A characteristic polynomial for the five-state quantum Potts model on a triangle

The bonds ⟨ij⟩ are 1–2, 1–3, 2–3. Each site has one of five colours. A bond with equal colours has energy J, and each change of one site's colour has amplitude −h. Enclose the lowest eigenvalue E₀ for
  (a) J = 4; h = 1
  (b) J = −2; h = 1
  (c) J = 6; h = 1

Bounds are rounded outwards (lower ones down, upper ones up). Percentages come from the rounded numbers as printed.

(a) No off-diagonal element is positive, so by Perron–Frobenius some ground state is nonnegative and has every symmetry. Up to the site permutations (1 2 3) and (1 2), and renaming the colours, the amplitudes (with their weights) are ψ₁ on AAA (5), ψ₂ on AAB (60), ψ₃ on ABC (60). The weight w counts the configurations that share an amplitude. H is symmetric for the squared norm Σ wψ², and ⟨H⟩ = Σ wψ(Hψ)/Σ wψ². On the amplitudes, H acts as
  (Hψ)₁ = 12ψ₁ − 12ψ₂
  (Hψ)₂ = −ψ₁ − ψ₂ − 6ψ₃
  (Hψ)₃ = −6ψ₂ − 6ψ₃
The sums of the principal minors, size by size, are 12 − 1 − 6 = 5; −24 − 72 − 30 = −126; −288. So q(x) = det(x − H) = x³ − 5x² − 126x + 288.

Expand about a whole number just below the spectrum: q(−11 + u) = u³ − 38u² + 347u − 262. The roots u are real because H is Hermitian, and positive because the signs alternate. With cₖ the coefficient of uᵏ, Σ 1/u = −c₁/c₀ and Σ 1/u² = (c₁² − 2c₀c₂)/c₀², and each sum exceeds the term of the lowest root. Σ 1/u = 347/262 gives E₀ ≥ −10.2450 (Newton's step), and Σ 1/u² = (347² − 2·262·38)/262² gives E₀ ≥ −11 + 262/√100497 ≥ −10.1736. The quotient of the sums is a weighted mean of the roots, so E₀ ≤ −11 + 347·262/100497 ≤ −10.0953. The trial state ψ = (1, 2, 3) has Hψ = (−12, −21, −30) and ⟨H⟩ = (−60 − 2520 − 5400)/(5 + 240 + 540) = −1596/157 ≤ −10.1656.

Hence −10.1736 ≤ E₀ ≤ −10.1656, a gap of 0.079% of the trial energy's depth below the best unsymmetrized configuration (at 0). Numerically (uncertified) E₀ ≈ −10.17141, so the upper bound has 73% of the slack.

(b) Now
  (Hψ)₁ = −6ψ₁ − 12ψ₂
  (Hψ)₂ = −ψ₁ − 7ψ₂ − 6ψ₃
  (Hψ)₃ = −6ψ₂ − 6ψ₃
The minors add to −6 − 7 − 6 = −19; 30 + 36 + 6 = 72; 36. So q(x) = x³ + 19x² + 72x − 36 = (x + 6)(x² + 13x − 6). The lowest root is E₀ = −13/2 − √193/2 ≈ −13.4462.

(c) Now
  (Hψ)₁ = 18ψ₁ − 12ψ₂
  (Hψ)₂ = −ψ₁ + ψ₂ − 6ψ₃
  (Hψ)₃ = −6ψ₂ − 6ψ₃
The minors add to 18 + 1 − 6 = 13; 6 − 108 − 42 = −144; −684. So q(x) = x³ − 13x² − 144x + 684.

Now q(−10 + u) = u³ − 43u² + 416u − 176. The roots u are real because H is Hermitian, and positive because the signs alternate. With cₖ the coefficient of uᵏ, Σ 1/u = −c₁/c₀ and Σ 1/u² = (c₁² − 2c₀c₂)/c₀², and each sum exceeds the term of the lowest root. Σ 1/u = 26/11 gives E₀ ≥ −9.5770, and Σ 1/u² = (416² − 2·176·43)/176² gives E₀ ≥ −10 + 176/√157920 ≥ −9.5572. Their quotient gives E₀ ≤ −10 + 416·176/157920 ≤ −9.5363. The trial state ψ = (1, 3, 5) has Hψ = (−18, −28, −48) and ⟨H⟩ = (−90 − 5040 − 14400)/(5 + 540 + 1500) = −3906/409 ≤ −9.5501.

Hence −9.5572 ≤ E₀ ≤ −9.5501, a gap of 0.074% of the trial energy's depth below the best unsymmetrized configuration (at 0). Numerically E₀ ≈ −9.55683, so the upper bound has 95% of the slack.